Ground-state bootstrap of a double well coupled to a harmonic mode

On the whole of ℝ², with ħ = 1, H = ½(p_x² + p_y²) + V and
  V = 0.5(x² − 1)² + 0.25y² + 3x²y².
Bound the ground energy E₀ on both sides.

Bounds, including derived ones, are rounded outwards (lower ones down, upper ones up). Widths, growth factors and percentages come from the printed numbers, and keep two significant digits.

Expanded, V = 0.5x⁴ + 3x²y² − x² + 0.25y² + 0.5. The ground state is invariant under y → −y and x → −x. The partial derivatives of V are
  V_x = 2x³ + 6xy² − 2x
  V_y = 6x²y + 0.5y
Stationarity, ⟨[H, O]⟩ = 0, gives
  O = xp_x: ⟨p_x²⟩ = 2⟨x⁴⟩ + 6⟨x²y²⟩ − 2⟨x²⟩
  O = yp_y: ⟨p_y²⟩ = 6⟨x²y²⟩ + 0.5⟨y²⟩
So E₀ = ⟨ε⟩, with ε = 1.5x⁴ + 9x²y² − 2x² + 0.5y² + 0.5.

Every state has ⟨O†O⟩ ≥ 0, and the ground state also has ⟨O†[H, O]⟩ ≥ 0, as O cannot lower its energy. For O = ∂_x + W, with a polynomial W, these are ⟨P⟩ ≥ 0 and ⟨N⟩ ≥ 0, where
  P = xV_x + W² − W_x, N = ½V_xx − 2WV_x + 0.5|∇W|², and likewise in the other variables.

From below:
  O = ∂_x + 0.5x: P₁ = 2x⁴ + 6x²y² − 1.75x² − 0.5
  O = ∂_y + 0.7y: P₂ = 6x²y² + 0.99y² − 0.7
  ε − 0.5P₁ − 0.5P₂ = 0.5x⁴ + 3x²y² − 1.125x² + 0.005y² + 1.1
This equals 0.43 + 0.005y² + 3x²y² + vᵀGv, where the positive pivots of G's Gaussian elimination show that it is a sum of squares:
  v = (x², 1), G = [0.5, −0.5625; −0.5625, 0.67], pivots ≈ 0.50, 0.037
Hence E₀ ≥ 0.43.

From above:
  O = ∂_x + 5.3x: N₃ = −21.2x⁴ − 63.6x²y² + 24.2x² + 3y² + 13.045
  O = ∂_y + 3.3y: N₄ = −39.6x²y² + 3x² − 3.3y² + 5.695
  −ε − 0.0787N₃ − 0.224N₄ = 0.16844x⁴ + 4.87572x²y² − 0.57654x² + 0.0031y² − 2.8023215
This equals −3.36 + 0.0031y² + 4.87572x²y² + vᵀGv:
  v = (x², 1), G = [0.16844, −0.28827; −0.28827, 0.5576785], pivots ≈ 0.17, 0.064
Hence E₀ ≤ 3.36.

From below:
  O = ∂_x + 0.51x + 0.349x³ + 0.838xy²: P₅ = 0.121801x⁶ + 0.584924x⁴y² + 0.702244x²y⁴ + 2.35598x⁴ + 6.85476x²y² − 2.7869x² − 0.838y² − 0.51
  O = ∂_x + 0.318x + 0.551x³ + 0.615xy²: N₆ = −2.204x⁶ − 9.072x⁴y² − 7.38x²y⁴ + 2.2982045x⁴ + 0.417045x²y² + 0.1891125y⁴ + 4.797654x² + 3.19557y² − 0.949438
  O = ∂_y + 0.907y + 1.37x²y: P₇ = 1.8769x⁴y² + 8.48518x²y² − 1.37x² + 1.322649y² − 0.907
  O = ∂_y + 0.91y + 1.03x²y + 0.127y³: N₈ = −12.36x⁴y² − 1.524x²y⁴ + 0.53045x⁴ − 9.43577x²y² − 0.0544195y⁴ + 3.9373x² − 0.56329y² + 0.66405
  ε − 0.58P₅ − 0.0321N₆ − 0.716P₇ − 0.113N₈ = 0.00010382x⁶ + 0.00477488x⁴y² + 0.00180848x²y⁴ − 0.00018161445x⁴ + 0.0017051855x²y² + 0.00007889225y⁴ − 0.0015975934x² + 0.000097289y² + 1.4006513098
This equals 1.396 + 0.0053x⁴y² + Σ vᵀGv:
  v = (y², x², 1), G = [0.00007889225, −0.00001740725, 0.0000486445; −0.00001740725, 0.00043838555, −0.0012787967; 0.0000486445, −0.0012787967, 0.0046513098], pivots ≈ 7.9×10⁻⁵, 4.3×10⁻⁴, 9.2×10⁻⁴
  v = (xy², x³, x), G = [0.00180848, −0.00026256, 0.00087; −0.00026256, 0.00010382, −0.00031; 0.00087, −0.00031, 0.00096], pivots ≈ 0.0018, 6.6×10⁻⁵, 2.8×10⁻⁵
Hence E₀ ≥ 1.396.

Give weight 1 to x and y and weight 2 to each momentum. Both conditions, for all O up to a total weight, and stationarity, for products of two such O, form a semidefinite program in the moments. Its least and greatest ⟨H⟩ bound E₀, and its duals are checked exactly. The width between the bounds is relative to the zero-point energy, E₀ − min V ≈ 1.44.

constraints | free moments | lower | upper | width | seconds
⟨V⟩ with position moments only | 5 | 0 | none | — | 0.07
weight 2, without ⟨O†[H, O]⟩ ≥ 0 | 5 | 0.47 | none | — | 0.09
weight 2 (8 operators) | 5 | 0.47 | 3.29 | 2.0 | 0.1
weight 3 (16 operators) | 10 | 1.418 | 1.61 | 0.13 | 0.2
weight 4 (30 operators) | 16 | 1.43477 | 1.4410 | 0.0043 | 0.3
weight 5 (50 operators) | 25 | 1.4350174 | 1.435048 | 2.1×10⁻⁵ | 0.5
weight 6 (80 operators) | 35 | 1.43501918 | 1.43501941 | 1.6×10⁻⁷ | 2

Trial states give E₀ ≤ 1.485 (Hartree product) and E₀ ≤ 1.43501921 (44 oscillator states a variable). The bootstrap's upper bound passes the first at weight 4.

With constraints left out at weight 4, each bound's distance from the opposite end of the best interval, [1.43501918, 1.43501921], grows by the factor in brackets:

restriction | lower | upper
momenta appear in no product | 1.401 (×140) | 2.72 (×210)
no product of two momenta | 1.4336 (×5.7) | 1.4422 (×1.2)
⟨O†[H, O]⟩ ≥ 0 only to weight 3, stationarity kept | 1.418 (×68) | 1.61 (×29)
no O of weight 4 acts on x | 1.424 (×44) | 1.59 (×26)
no O of weight 4 acts on y | 1.4283 (×27) | 1.57 (×23)

The same constraints bound other means. The further columns are uncertified.

mean of | certified at weight 4 | a loose optimum at weight 2, without ⟨O†[H, O]⟩ ≥ 0 | Hartree product state
x² | [0.3946, 0.4020] | 1.103 | 0.38
y² | [0.3369, 0.3428] | 0.71 | 0.30
x²y² | [0.1008, 0.1023] | 0 within 10⁻⁴ | 0.11
x⁴ | [0.4289, 0.4381] | 1.216 | 0.38
p_x² | [0.6771, 0.6840] | 0.23 | 0.68

The loose optimum has ⟨x⁴⟩/⟨x²⟩² = 1.00, as if |x| took a single value, while the true ratio is in [2.65, 2.82]. The covariance of x² and y² is in [−0.0371, −0.0306], so they are anticorrelated. A Gaussian with variances 0.36 and 0.31 gives E₀ ≤ 1.4972, above the best upper bound by 4.3% of the zero-point energy.